Eight bosons on Haldane's sphere at 2l = 27 with Gaussian repulsion

N = 8 bosons share the 28 orbitals of one Landau level on a sphere, a finite shell with l = 27/2. That is one flux quantum below the value 2l = 4 N − 4 of Laughlin's ν = 1/4 state. With n_m the number of pairs of angular momentum 2l − m (m even), and Haldane's pseudopotentials V_m as coefficients,
H = 0.35 n₀ + 0.043 n₂ + 0.005 n₄ + 0.001 n₆.
These are the rounded values for exp(−r²/2) in the n = 0 Landau level, with r the chord in magnetic lengths ℓ and radius √(27/2). There is no neutralizing background. Bound the ground-state energy E.

Bounds are rounded outwards (lower ones down, upper ones up), and the certificate's constant down. Gaps come from the printed numbers, and the shares of the excess are rounded to sum to 100%.

The 14 numbers n_m ≥ 0 sum to 28. Spread evenly over the pair states they give 1.498, the mean energy of all 2.4×10⁷ states. The occupations 1000020000000200000002000001 of the L_z orbitals give E ≤ 0.637. An unrestricted condensate (0.6 s) gives E ≤ 1.047. The best vector in 361,384 occupation states (84 s) gives E ≤ 0.058. Gaps to the best upper bound are given as shares of the 1.440 gained below that mean.

Minimizing ⟨H⟩ over mean n_m, under conditions that every state obeys, bounds E from below. The rank-k density multipole has the square G_k = 8 + 2 Σ R_k(m) n_m ≥ 0, where the 6j symbol in R_k(m) = 28(−1)^m{27/2 27/2 27−m; 27/2 27/2 k} makes it a polynomial in x = (27 − m)(28 − m)/391.5 − 1: R₁ = x, R₂ = (783 x² + 2 x − 261)/520.
The G_k with k ≤ 1 leave the bound at the trivial 0.
With G₁ and G₂ alone, the minimum 0.013 has n₆ ≈ 13.85, n₈ ≈ 7.86 and n₂₆ ≈ 6.30, where R₂ ≈ −0.452, −0.501, 0.985 and G₁ = G₂ = 0. Dually, with rounded multipliers, every V_m ≥ 0.0014 + 0.0042 R₁ + 0.0027 R₂, and Σ R_k n_m ≥ −4, so E ≥ 28·0.0014 − 4·0.0069 ≥ 0.011.
With G₁, …, G₃ alone, the minimum 0.028 has n₄ ≈ 2.85, n₆ ≈ 14.54, n₁₆ ≈ 3.63 and n₁₈ ≈ 6.98, where R₃ ≈ −0.449, −0.264, 0.271, 0.018 and G₁ = G₂ = G₃ = 0. Dually, again with rounded multipliers, every V_m ≥ 0.0048 + 0.0117 R₁ + 0.0105 R₂ + 0.0046 R₃, so E ≥ 28·0.0048 − 4·0.0268 ≥ 0.027.
With G₁, …, G₈ alone, the minimum 0.029 has n₄ ≈ 2.98, n₆ ≈ 14.25, n₁₂ ≈ 0.634, n₁₆ ≈ 2.50 and n₁₈ ≈ 7.64, where R₇ ≈ 0.099, −0.308, 0.085, −0.274, 0.094 and G₁ = G₂ = G₃ = G₇ = 0.
Each row gives the bound, and the multipole that its minimum violates most, both from unrounded n_m.
conditions | E ≥ | gap | worst multipole | time
G_k, k ≤ 1 | 0.000 | 4.0% | G₂ = −18 | <1 ms
G_k, k ≤ 2 | 0.013 | 3.1% | G₇ = −11 | <1 ms
G_k, k ≤ 3 | 0.028 | 2.1% | G₇ = −1.1 | 1 ms
G_k, k ≤ 4 | 0.028 | 2.1% | G₇ = −1.1 | 1 ms
G_k, k ≤ 5 | 0.028 | 2.1% | G₇ = −1.1 | 2 ms
G_k, k ≤ 6 | 0.028 | 2.1% | G₇ = −1.1 | 2 ms
G_k, k ≤ 8 | 0.029 | 2.0% | G₁₂ = −0.41 | 3 ms
G_k, k ≤ 10 | 0.029 | 2.0% | G₁₂ = −0.41 | 6 ms
G_k, k ≤ 12 | 0.029 | 2.0% | all ≥ 0 | 8 ms
Onsager's choice, subtracting the potential's own multipole expansion, gives −0.879 (gap 65%).

A rounded certificate for the full linear program subtracts
0.0057 G₁ + 0.0049 G₂ + 0.0025 G₃ + 0.0003 G₇
from H, leaving the constant −0.10720 and pair energies ≥ 0.00482. So E ≥ 28·0.00482 − 0.10720 ≥ 0.027. The best trial state's excess of 0.031 over that sits, by unrounded values, in n₂ (46%), G₃ (20%), G₂ (10%) and G₇ (7%), with the other 17% in smaller terms. The unrounded certificate, which isn't printed, proves the stronger 0.029.

In all, 0.029 ≤ E ≤ 0.058, with the lower bound from the unrounded certificate.

The mean n_m for m ≤ 18 at each optimum, and the structure factor from all the unrounded n_m (uncertified):
m | x | spread evenly | linear program | best trial
0 | 0.93 | 3.79 | 0 | 0.00
2 | 0.66 | 3.52 | 0 | 0.45
4 | 0.41 | 3.24 | 2.98 | 6.75
6 | 0.18 | 2.97 | 14.25 | 4.83
8 | −0.03 | 2.69 | 0 | 2.96
10 | −0.22 | 2.41 | 0 | 2.07
12 | −0.39 | 2.14 | 0.47 | 1.97
14 | −0.54 | 1.86 | 0.45 | 2.07
16 | −0.66 | 1.59 | 2.05 | 2.11
18 | −0.77 | 1.31 | 7.80 | 1.89
G_k/8 for k = 1, …, 12, linear program: 0, 0, 0, 0.89, 3.22, 0.39, 0, 0.98, 0.97, 2.20, 0.73, 0.
Best trial: 0.01, 0.08, 0.31, 0.98, 1.71, 1.24, 0.92, 0.74, 0.76, 0.91, 1.09, 1.27.

Adding ⟨H⟩ ≤ 0.058 and extremizing each quantity proves that every ground state has ⟨n₀⟩ ≤ 0.09, ⟨n₂⟩ ≤ 0.95, ⟨G₅⟩ ≤ 26.32 and G₁ ≤ 4.98. As L(L + 1) = 195.75 G₁, its angular momentum is L ≤ 30, out of a possible 108.